Pairing of 14 active neutrons in orbits of a spherical Nilsson potential: quasi-spin bounds

Above a frozen core, the model keeps five levels (0d3/2, 0f7/2, 1p3/2, 0f5/2, 1p1/2) at ε = 0, 4.8, 7.4, 8.1, 8.8 MeV, with room for 2, 4, 2, 3, 1 time-reversed pairs. Of the 14 neutrons, one in 0d3/2 and one in 1p3/2 stay unpaired (seniority 2), and their fixed energy 7.4 is left out. With p_j pairs in level j, and S₊ = Σ S_j₊ creating a pair in any state,
H = 9.6 p₂ + 14.8 p₃ + 16.2 p₄ + 17.6 p₅ − G S₊S₋, G = 4 MeV.
Bound the lowest energy E in this sector.

Bounds are rounded outwards (lower ones down, upper ones up), and the terms that go into them to the safe side. Gaps come from the printed numbers, unless stated otherwise.

Blocking leaves Ω = 1, 4, 1, 3, 1 places for 6 pairs. The levels are quasi-spins 1/2, 2, 1/2, 3/2, 1/2, with S_j₊S_j₋ = p_j(Ω_j − p_j + 1). The Fermi sea p = (1, 4, 1, 0, 0) gives E ≤ 53.2 − 4·(1·1 + 4·1 + 1·1) = 29.2. The total quasi-spin is ≤ 5, so its Casimir gives S₊S₋ ≤ 6·5 = 30 and E ≥ 53.2 − 4·30 = −66.8. The state φ that attains 30 fills each level to 3/5, and has energy (3/5)·119.4 − 120 ≤ −48.3.

Pair vibrations (RPA). Close the lowest two levels, with five pairs and energy 38.4. Let b = S_j₋/√Ω_j above and S_j₊/√Ω_j below. Then b†b is at most the number of excitations and [b, b†] ≤ 1, so Bogoliubov's sum of squares for true bosons, if stable, still bounds H from below. Give the bosons the coupling 0.31, and bound the other 3.69 of G by the Casimir. The modes solve
1/z + 4/(z − 9.6) + 1/(14.8 − z) + 3/(16.2 − z) + 1/(17.6 − z) = 1/0.31.
At z = 13.5 the left side is at most 0.0741 + 1.0257 + 0.7693 + 1.1112 + 0.2440 < 1/0.31, so this chemical potential is stable, and the roots below that are ≤ 0.3 and 11.59. Their shifts from the closed levels give the zero-point energy, and the extra pair counts at the chemical potential, so E ≥ 38.4 + 13.5 − (0.3 − 0) − (11.59 − 9.6) − 3.69·30 ≥ −61.1.

Schur complement. The state φ draws 6 of 10 places without replacement, so its energy variance is (6·4/9)·[1684.76/10 − (119.4/10)²] ≤ 69.1. Orthogonal to φ the quasi-spin is ≤ 4, so S₊S₋ ≤ 5·4 and H ≥ 53.2 − 4·20 = −26.8. The lower root of (−48.36 − E)(−26.8 − E) = 69.1 gives E ≥ −51.20.

Two-level pieces. Write H as a sum of four pieces, each with one step of the spectrum and a share of G, so that E is at least the sum of their minima. With q pairs above level k, a piece is tridiagonal in q, for two quasi-spins that Perron–Frobenius makes maximal.
k | piece | quasi-spins | q | lowest ≥
1 | 9.6 q − 1.52 S₊S₋ | 1/2, 9/2 | 5 to 6 | 5.03
2 | 5.2 q − 1.72 S₊S₋ | 5/2, 5/2 | 1 to 5 | −37.05
3 | 1.4 q − 0.48 S₊S₋ | 3, 2 | 0 to 4 | −11.31
4 | 1.4 q − 0.28 S₊S₋ | 9/2, 1/2 | 0 to 1 | −7.74
Piece 1 has diagonal (8.48, 21.12) and off-diagonal −1.52·(√24). Shifted by −5.03, its pivots are 3.45, 0.018 > 0.
Piece 2 has diagonal (−12, −17.12, −15.36, −6.72, 8.8) and off-diagonal −1.72·(√40, √72, √72, √40). Shifted by 37.05, its pivots are 25.1, 15.2, 7.68, 2.60, 0.38 > 0.
Piece 4 has diagonal (−6.72, −5.88) and off-diagonal −0.28·(√24). Shifted by 7.74, its pivots are 1.02, 0.015 > 0.
Summing all four, E ≥ −51.07.

Barta. No off-diagonal element of H is positive, so E is at least the least local energy Hψ/ψ of any ψ > 0. With the amplitude Π x_j^p_j on each placement of the 6 pairs, Hψ/ψ = Σ 2ε_j p_j − G[6 + (Σ p_j/x_j)(Σ (Ω_j − p_j) x_j)]. For x = 1, 0.8087, 0.7111, 0.6842, 0.6583, the five lowest of the 27 fillings p and the highest are
(1, 4, 1, 0, 0): 53.2 − 4·(6 + 7.3525·2.7109) ≥ −50.53
(1, 4, 0, 0, 1): 56 − 4·(6 + 7.4653·2.7637) ≥ −50.53
(0, 1, 1, 3, 1): 90.6 − 4·(6 + 8.5466·3.4261) ≥ −50.53
(1, 0, 1, 3, 1): 81 − 4·(6 + 8.3101·3.2348) ≥ −50.53
(1, 4, 0, 1, 0): 54.6 − 4·(6 + 7.4078·2.7378) ≥ −50.53
(0, 4, 1, 1, 0): 69.4 − 4·(6 + 7.8141·3.0267) ≥ −49.21
So E ≥ −50.53.

The projected BCS state (S₁₊ + 0.8 S₂₊ + 0.7 S₃₊ + 0.68 S₄₊ + 0.65 S₅₊)⁶|blocked⟩/6! has a squared norm of about 7.56, the t⁶ coefficient of (1 + t) (1 + 0.64 t)⁴ (1 + 0.49 t) (1 + 0.4624 t)³ (1 + 0.4225 t). It has ⟨p⟩ ≈ 0.739, 2.54, 0.563, 1.64, 0.522 and, from unrounded values, Σ 2ε_j⟨p_j⟩ ≤ 68.4346 and ⟨S₊S₋⟩ ≥ 29.61231, so E ≤ 68.4346 − 4·29.61231 ≤ −50.014. Barta's least and greatest local energies Hψ/ψ for a converged ψ > 0 (27 components, 10 ms) give −50.017 ≤ E ≤ −50.016, with ⟨p⟩ ≈ 0.740, 2.54, 0.564, 1.63, 0.525. That upper bound is a gain of 79.216 MeV on the sea, of which this projected state misses 0.0025%.

The column G = 4 gives the gap from each lower bound above to −50.016, as a share of that gain. The other two use their own gains, and retuned, unrounded bounds.
method | G = 1 | G = 4 | G = 16 | time
Casimir | 115% | 21% | 4.9% | <1 ms
bosons | 64% | 14% | 3.4% | 90 ms
Schur | 71% | 1.5% | 0.016% | <1 ms
two-level pieces | 16% | 1.3% | 0.078% | 50 ms
Barta | 11% | 0.65% | 0.038% | 20 ms